Casimir bounds for spins 1 and 5/2 on a pentagonal trapezohedron

Sites 1, 3, 5, 7, 9, 11, 12 have spin s = 5/2; sites 2, 4, 6, 8, 10 have spin s = 1. H = Σ J Sᵢ·Sⱼ over 20 bonds:
J = 2 on 1–11, 3–11, 5–11, 7–11, 9–11
J = 1 on 1–2, 1–10, 2–3, 2–12, 3–4, 4–5, 4–12, 5–6, 6–7, 6–12, 7–8, 8–9, 8–12, 9–10, 10–12
Bound E₀, the lowest of its 6.8×10⁷ energies, by splitting H into solvable pieces.

Bounds are rounded outwards (lower ones down, upper ones up). Gaps, the slack and its shares come from the printed numbers.

If H is a sum of pieces, E₀ is at least the sum of their lowest eigenvalues. S(A) sums the spins on the sites A, so S(A)² = Σ s(s+1) + 2Σ Sᵢ·Sⱼ. Two such spins of sizes a and b, coupled to c (written a ⊗ b → c), have S(A)·S(B) = [c(c+1) − a(a+1) − b(b+1)]/2. Images are under the 10 symmetries generated by (2 10)(3 9)(4 8)(5 7) and (1 3)(4 10)(5 9)(6 8).

Minimizing each bond, E₀ ≥ −15×1×(5/2 + 1) − 5×2×(5/2)×(5/2 + 1) = −140. That would need S₁₁·S(1,3,5,7,9) = −5×8.75 = −43.75, below its minimum −33.75.

A star is a site with some of its neighbours. A linear program shares the couplings among stars:
  2 S₁₁·S(1,3,5,7,9) ≥ −2×(5/2)×(25/2 + 1) = −67.5
  S₂·S(1,3,12) ≥ −1×(15/2 + 1) = −8.5; likewise S₄·S(3,5,12), S₆·S(5,7,12), S₈·S(7,9,12) and S₁₀·S(1,9,12)
So E₀ ≥ −67.5 − 5×8.5 = −110. Bicliques such as S(1,3)·S(2,11) gain nothing.

Any state's mean energy bounds E₀ from above. A collinear state with 2, 4, 6, 8, 10, 11 down satisfies every bond and gives −5×12.5 − 15×2.5 = −100. In a coupled state Sᵢ acts as gᵢS(A) (projection theorem), with g = 1 at first. Joining A to B adds the energy K times the product S(A)·S(B), where K = Σ J gᵢgⱼ over the bonds between them:
  Align S(1,3,5,7,9) to 25/2: g = 1/5.
  Align S(2,4,6,8,10) to 5: g = 1/5.
  S(1,3,5,7,9) with S₁₁, 25/2 ⊗ 5/2 → 10: product (110 − 168.75 − 8.75)/2 = −33.75, K = 5×2×(1/5) = 2, energy −67.5; g scales by (168.75 − 33.75)/110 = 27/22 and −5/22.
  S(1,3,5,7,9,11) with S₁₂, 10 ⊗ 5/2 → 25/2: product (168.75 − 110 − 8.75)/2 = 25, K = 0, energy 0; g scales by (110 + 25)/168.75 = 4/5 and 1/5.
  S(1,3,5,7,9,11,12) with S(2,4,6,8,10), 25/2 ⊗ 5 → 15/2: product (63.75 − 168.75 − 30)/2 = −67.5, K = 10×1×(54/275)×(1/5) + 5×1×(1/5)×(1/5) = 163/275, energy −4401/110.
So E₀ ≤ −67.5 − 4401/110 = −5913/55, with S = 15/2.

method | certified E₀ | relative gap to −108.818
20 bonds | ≥ −140.00 | 29%
+ 92 stars | ≥ −110.00 | 1.1%
+ 10 bicliques | ≥ −110.00 | 1.1%
+ mixtures of S(A)², S(B)², S(A)·S(B) on pairs, ≤ 6 connected sites, stars or bicliques (0.2 s) | ≥ −110.00 | 1.1%
SDP, ⟨O†O⟩ ≥ 0 for O linear in the spins (12 moments, <0.1 s) | ≥ −150.25 | 38%
SDP, O quadratic (275 moments, 0.2 s) | ≥ −108.877 | 0.054%
collinear | ≤ −100.00 | 8.1%
coupled | ≤ −107.50 | 1.2%
matrix-product state (80 multiplets kept, S = 15/2, 3 s) | ≤ −108.818 | 0

Uncertified ⟨Sᵢ·Sⱼ⟩, averaged over images, in the matrix-product state (coupled state in brackets): −2.78 (−2.65) on 1–2, −6.71 (−6.75) on 1–11, −2.78 (−2.70) on 2–12. The last split's slack, −108.818 + 110 = 1.182, divides among its pieces by how far their means in that state (from unrounded correlations) exceed their minima:
piece | mean | minimum | share with images
S₂·S(1,3,12) | −8.345 | −8.5 | 66%
2 S₁₁·S(1,3,5,7,9) | −67.094 | −67.5 | 34%